Classical spins with Dzyaloshinskii–Moriya and off-diagonal terms on the diamond lattice, with J₁, D₁, Γ₂ and J₃

The infinite diamond lattice has sites (0,0,0), (1,1,1), repeated with periods (2,2,0), (2,0,2) and (0,2,2), with metric R² = x² + y² + z². Each site has a classical unit vector S in three dimensions, and each pair of class 1 has the energy J₁ S·S′ + D₁ n·(S×S′), each pair of class 2 has the energy −Γ₂ n_αn_β(S_αS′_β + S_βS′_α) and each pair of class 3 has the energy J₃ S·S′. For the separation (x, y, z) from S to S′, n is the shortest integer vector along it, and α, β are the axes on which n is not zero.

class | R² | example | pairs per site
1 | 3 | (0,0,0) to (1,1,1) | 2
2 | 8 | (0,0,0) to (2,2,0) | 6
3 | 11 | (0,0,0) to (−3,1,1) | 6

Bound the ground-state energy per site, E₀, for (J₁, D₁, Γ₂, J₃) = (−4, 1, −3, −2), (2, 1, −2, 2), (−2, −4, 3, −1) and (−1, 5, −3, −2).

Decimal bounds are rounded outwards (lower ones down, upper ones up). Gaps come from the printed bounds.

The Luttinger–Tisza method relaxes |S| = 1 on every site to ⟨|S|²⟩ = 1 on average. The energy is then a quadratic form in Fourier modes, so E₀ ≥ min λ(k), where λ is the lowest eigenvalue of Λ = ½ Σ M e^(ik·r), summed over the separations r from one sublattice to another, with M the matrix of a bond S·MS′. Here k·r = ux + vy + wz, and the sublattices are those of (0,0,0) and (1,1,1). The nonzero upper entries are
Λ(1x,1y) = Λ(2x,2y) = 2Γ₂ sin 2u sin 2v
Λ(1x,1z) = Λ(2x,2z) = 2Γ₂ sin 2u sin 2w
Λ(1x,2x) = Λ(1y,2y) = Λ(1z,2z) = 2J₁(cos u cos v cos w − i sin u sin v sin w) + 2J₃(cos 3u cos v cos w + i sin 3u sin v sin w + cos u cos 3v cos w + i sin u sin 3v sin w + cos u cos v cos 3w + i sin u sin v sin 3w)
Λ(1x,2y) = 2D₁(i cos u cos v sin w − sin u sin v cos w)
Λ(1x,2z) = −2D₁(i cos u sin v cos w − sin u cos v sin w)
Λ(1y,1z) = Λ(2y,2z) = 2Γ₂ sin 2v sin 2w
Λ(1y,2x) = −2D₁(i cos u cos v sin w − sin u sin v cos w)
Λ(1y,2z) = −2D₁(cos u sin v sin w − i sin u cos v cos w)
Λ(1z,2x) = 2D₁(i cos u sin v cos w − sin u cos v sin w)
Λ(1z,2y) = 2D₁(cos u sin v sin w − i sin u cos v cos w)

Symmetric points of the zone, with some exact eigenvalues, are:
k₁ = (0°, 0°, 0°): −2J₁ − 6J₃ (×3), 2J₁ + 6J₃ (×3)
k₂ = (90°, 0°, 0°): −2D₁ (×2), 0 (×2), 2D₁ (×2)
k₃ = (90°, 45°, 0°): −2D₁ (×2), 0 (×2), 2D₁ (×2)
k₄ = (45°, 45°, 45°): J₁ + 4Γ₂ − 3J₃, 4Γ₂ + 3J₃ − J₁, and four more

For (−4, 1, −3, −2), the largest singular value of M is √19 in class 1, 3 in class 2 and 2 in class 3, so term by term E₀ ≥ −2·√19 − 6·3 − 6·2 ≥ −38.72.
In floating point, λ = −20, −2, −2, −14 at the symmetric points. The least found is −20.0385, at k = (2.2°, 0°, 0°). A grid of N steps along each reciprocal period misses at most B(2π/N)²/8, where B sums bounds on Λ's second derivatives in those phases. With B = 99/2, the grids N = 8, 64, 8192 (refined only where needed, in interval arithmetic) have the least λ = −20, −20.0356, −20.03847, and so prove E₀ ≥ −23.9, −20.096, −20.0385, in 1 s.
Parallel spins along (0,0,−1) have energies per site, coupling by coupling, of (−8, 0, 0, −12) and E = −20. Coplanar spins at azimuth k·r + φ on the site at r (one φ for each sublattice), with k = (0°, 0°, −2.2°), φ = (0°, 0°), all at polar angle 90° (as whenever none is given), turning right-handedly about (0,0,1) and averaged over a common phase, have energies (−7.99410, −0.07678, 0, −11.96759) and E ≤ −20.0384. So −20.0385 ≤ E₀ ≤ −20.0384. Relative to the size of the upper bound, the gaps were 93% (terms) and 0.00050% (Luttinger–Tisza, all from the grid and rounding).

For (2, 1, −2, 2), the largest singular value of M is √7 in class 1, 2 in class 2 and 2 in class 3, so term by term E₀ ≥ −2·√7 − 6·2 − 6·2 ≥ −29.30.
Here λ = −16, −2, −2, −12 at the symmetric points. The least found is −16.0417, at k = (2.4°, 0°, 0°). With B = 165/4, the grids N = 8, 64, 8192 have the least λ = −16, −16.0404, −16.04168, and so prove E₀ ≥ −19.2, −16.091, −16.0417, in 1 s.
Collinear spins with periods (2,2,0), (2,0,2), (0,2,2), pointing along [0,0,1] at (0,0,0); [0,0,−1] at (1,1,1), have energies (−4, 0, 0, −12) and E = −16. Coplanar spins with k = (2.4°, 0°, 0°), φ = (0°, 180°), turning right-handedly about (1,0,0) and averaged over a common phase, have energies (−3.99649, −0.08375, 0, −11.96144) and E ≤ −16.0416. So −16.0417 ≤ E₀ ≤ −16.0416. The gaps were 83% (terms) and 0.00062% (Luttinger–Tisza, all from the grid and rounding).

For (−2, −4, 3, −1), the largest singular value of M is √52 in class 1, 3 in class 2 and 1 in class 3, so term by term E₀ ≥ −2·√52 − 6·3 − 6·1 ≥ −38.43.
Here λ = −10, −8, −8, −13 at the symmetric points. The least found is −13.4508, at k = (37.5°, 37.5°, 37.5°). With B = 333/8, the grids N = 8, 64, 8192 have the least λ = −13.3899, −13.4495, −13.45079, and so prove E₀ ≥ −16.6, −13.500, −13.4508, in 4 s.
Coplanar spins, optimized in the 6-site cell with periods (2,0,2), (0,2,2), (4,4,−4) (directions not listed), have energies (−2.08283, −5.99273, −4.50000, −0.68515) and E ≤ −13.2607. Coplanar spins with k = (37.5°, 37.5°, 37.5°), φ = (0°, −41.7°), turning right-handedly about (1,1,1) and averaged over a common phase, have energies (−0.89101, −6.67416, −5.59808, −0.28754) and E ≤ −13.4507. So −13.4508 ≤ E₀ ≤ −13.4507. The gaps were 186% (terms) and 0.00074% (Luttinger–Tisza, all from the grid and rounding).

For (−1, 5, −3, −2), the largest singular value of M is √76 in class 1, 3 in class 2 and 2 in class 3, so term by term E₀ ≥ −2·√76 − 6·3 − 6·2 ≥ −47.44.
Here λ = −14, −10, −10, −17 at the symmetric points. The least found is −17, at k₄. With B = 441/8, the grids N = 8, 64, 8192 each have the least λ = −17, and so prove E₀ ≥ −21.3, −17.067, −17.0001, in 1 s.
Collinear spins with periods (2,0,2), (0,2,2), (2,2,−4), pointing along [−1,−1,1] at (0,0,0), (5,1,1); [1,1,−1] at (1,1,1), (4,0,0), have energies (1, 0, −12, −6) and E = −17. So −17.0001 ≤ E₀ ≤ −17. The gaps were 179% (terms) and 0.00059% (Luttinger–Tisza, all from the grid and rounding).